Magnetization steps of spins 1/2 on a polyhedron of 12 triangles and 8 quadrilaterals

All 16 sites have spin s = 1/2. H = Σ J Sᵢ·Sⱼ over 34 bonds:
J = 1 on the path 1–2–…–16, 1–4, 1–8, 2–4, 2–7, 3–6, 5–8, 5–12, 6–10, 6–11, 6–12, 7–10, 8–10, 8–12, 9–12, 9–15, 10–16, 11–14, 13–15, 14–16
Bound the lowest energy E(S) of each total spin. With M the total Sᶻ, which M are provably the ground state's in H − hM?

Bounds on E(S) are rounded outwards (lower ones down, upper ones up), and the largest ε is rounded up. Gaps, steps and percentages come from the printed numbers.

The polarized state has E(8) = 34×0.25 = 8.5. A magnon Σ uᵢS⁻ᵢ lowers this by ε if εuᵢ = Σⱼ J sⱼ(uᵢ − uⱼ). Here Σⱼ J sⱼ is 1.5 on {1,3,13,16}, 2 on {2,4,5,7,9,11,14,15} and 3 on {6,8,10,12}, which leads to ε(ε − 1)(ε² − 4ε + 7/2)²(ε² − 5ε + 11/2)²(ε² − 6ε + 17/2)(ε⁴ − 9ε³ + (53/2)ε² − (57/2)ε + 29/4) = 0. The largest ε is the top root of ε⁴ − 9ε³ + (53/2)ε² − (57/2)ε + 29/4, just under 4.241. Magnons are bosons whose hard cores and SᶻSᶻ repulsion (J > 0) only raise the energy, so E(8 − k) ≥ 8.5 − 4.241k, and ε is the saturation field.

For S = 6, split H − (79/18)M into solvable pieces and their symmetry images, whose minima add up to a lower bound. S(A) sums the spins on the sites A, and a ⊗ b → c gives the sizes of two spins and of their sum. M′ is a piece's own M:
  S₂·S₇ − M′ is least at 1/2 ⊗ 1/2 → 0: −3/4 − 1×0 = −3/4; likewise S₄·S₅, S₉·S₁₅ and S₁₁·S₁₄
  (5/54) S₂·S(1,3,4) − (5/27)M′ is least at 1/2 ⊗ 3/2 → 1: (5/54)×(−5/4) − (5/27)×1 = −65/216; likewise S₄·S(1,2,3), S₁₄·S(13,15,16) and S₁₅·S(13,14,16)
  (7/18) S₆·S(3,5) − (7/12)M′ is least at 1/2 ⊗ 1 → 1/2: (7/18)×(−1) − (7/12)×(1/2) = −49/72 [8 images]
  (1/9) S₆·S(3,5,7) − (2/9)M′ is least at 1/2 ⊗ 3/2 → 1: (1/9)×(−5/4) − (2/9)×1 = −13/36; likewise S₈·S(1,5,7), S₁₀·S(9,11,16) and S₁₂·S(9,11,13)
  (1/18) S₆·S(3,5,11) − (1/9)M′ is least at 1/2 ⊗ 3/2 → 1: (1/18)×(−5/4) − (1/9)×1 = −13/72 [8 images]
  (11/54) S(1,2,4)² − (11/18)M′ is least at spin 1/2: (11/54)×(3/4) − (11/18)×(1/2) = −11/72; likewise S(2,3,4)², S(13,14,15)² and S(14,15,16)²
  (2/9) S(5,6,12)² − (2/3)M′ is least at spin 1/2: (2/9)×(3/4) − (2/3)×(1/2) = −1/6 [8 images]
  (1/2) S(1,3)·S(2,4) − (97/54)M′ is least at 1 ⊗ 1 → 2: (1/2)×1 − (97/54)×2 = −167/54; likewise S(13,16)·S(14,15)
  (1/9) S(6,8)·S(10,12) − (1/9)M′ is least at 1 ⊗ 1 → 0: (1/9)×(−2) − (1/9)×0 = −2/9
Bonds in several pieces get their full J: 1/2 + 11/27 + 5/54 = 1 on 1–2; 2×7/18 + 1/9 + 2×1/18 = 1 on 1–8; 2×11/27 + 2×5/54 = 1 on 2–4; 4/9 + 7/18 + 1/9 + 1/18 = 1 on 5–6; 2×4/9 + 2×1/18 = 1 on 5–12; 2×4/9 + 1/9 = 1 on 6–10 (and bonds equivalent by symmetry). The pieces' fields total 97/54 + 11/18 + 2×7/12 + 2/9 + 2×5/27 + 2×1/9 = 79/18 on 1, 3, 13, 16; 97/54 + 1 + 2×11/18 + 2×5/27 = 79/18 on 2, 4, 14, 15; 1 + 2×2/3 + 2×7/12 + 2×2/9 + 4×1/9 = 79/18 on 5, 7, 9, 11; 4×2/3 + 2×7/12 + 2/9 + 3×1/9 = 79/18 on 6, 8, 10, 12. Subtract the squares' s(s+1) terms, 35/6. The sum is −4×3/4 − 4×65/216 − 8×49/72 − 4×13/36 − 8×13/72 − 4×11/72 − 8×1/6 − 2×167/54 − 2/9 − 35/6 = −481/18, so at M = S, E(S) ≥ −481/18 + (79/18)S.

A moment bound minimizes ⟨H⟩ requiring only ⟨O†O⟩ ≥ 0 for spin polynomials O of a given degree, and that S² acts as S(S+1) in the moments used. From degree 2 it also uses two facts about a sector's lowest state: ⟨[H, Sᵢ·Sⱼ×Sₖ]⟩ = 0, and ⟨[O, [H, O]]⟩ ≥ 0 for O = Σ c Sᵢ·Sⱼ. At S = 6 the sizes are 26 (<0.1 s) and 826 (2 s) moments. Certified bounds on E(S), with the pieces retuned for each S:
S | multiplets | magnons ≥ | pieces ≥ | degree 1 ≥ | degree 2 ≥ | trial ≤
7 | 15 | 4.259 | 4.000 | −5.806 | 4.259 | 4.260
6 | 104 | 0.018 | −0.389 | −8.708 | 0.798 | 0.889
5 | 440 | −4.223 | −3.955 | −11.180 | −2.157 | −1.934
4 | 1260 | −8.464 | −7.364 | −13.240 | −4.624 | −4.285
3 | 2548 | −12.705 | −9.500 | −14.888 | −6.589 | −6.235
2 | 3640 | −16.946 | −10.500 | −16.124 | −8.079 | −7.722
1 | 3432 | −21.187 | −11.500 | −16.934 | −9.067 | −8.795
0 | 1430 | −25.428 | −12.500 | −16.889 | −9.458 | −9.365

Relative to the spectrum's width, about 8.5 + 9.365 = 17.865, the worst gaps to the trial energies are 90% for magnons (at S = 0), 18% for pieces (at S = 3), 56% for degree 1 (at S = 7) and 2.0% for degree 2 (at S = 2).

M = S is lowest wherever its trial energy − hS is below the lower bound − hS′ of every other spin S′. That proves these steps below saturation:
  M = 0 between h = 0 and −9.067 + 9.365 = 0.298
  M = 1 between h = −8.795 + 9.458 = 0.663 and −8.079 + 8.795 = 0.716
  M = 5 between h = −1.934 + 4.624 = 2.69 and 0.798 + 1.934 = 2.732
  M = 6 between h = 0.889 + 2.157 = 3.046 and 4.259 − 0.889 = 3.37
  M = 7 between h = 4.26 − 0.798 = 3.462 and 8.5 − 4.26 = 4.24
The widest of these, at 7/8 of the full M, spans 18% of the saturation field. The table leaves M = 2, 3 and 4 undecided.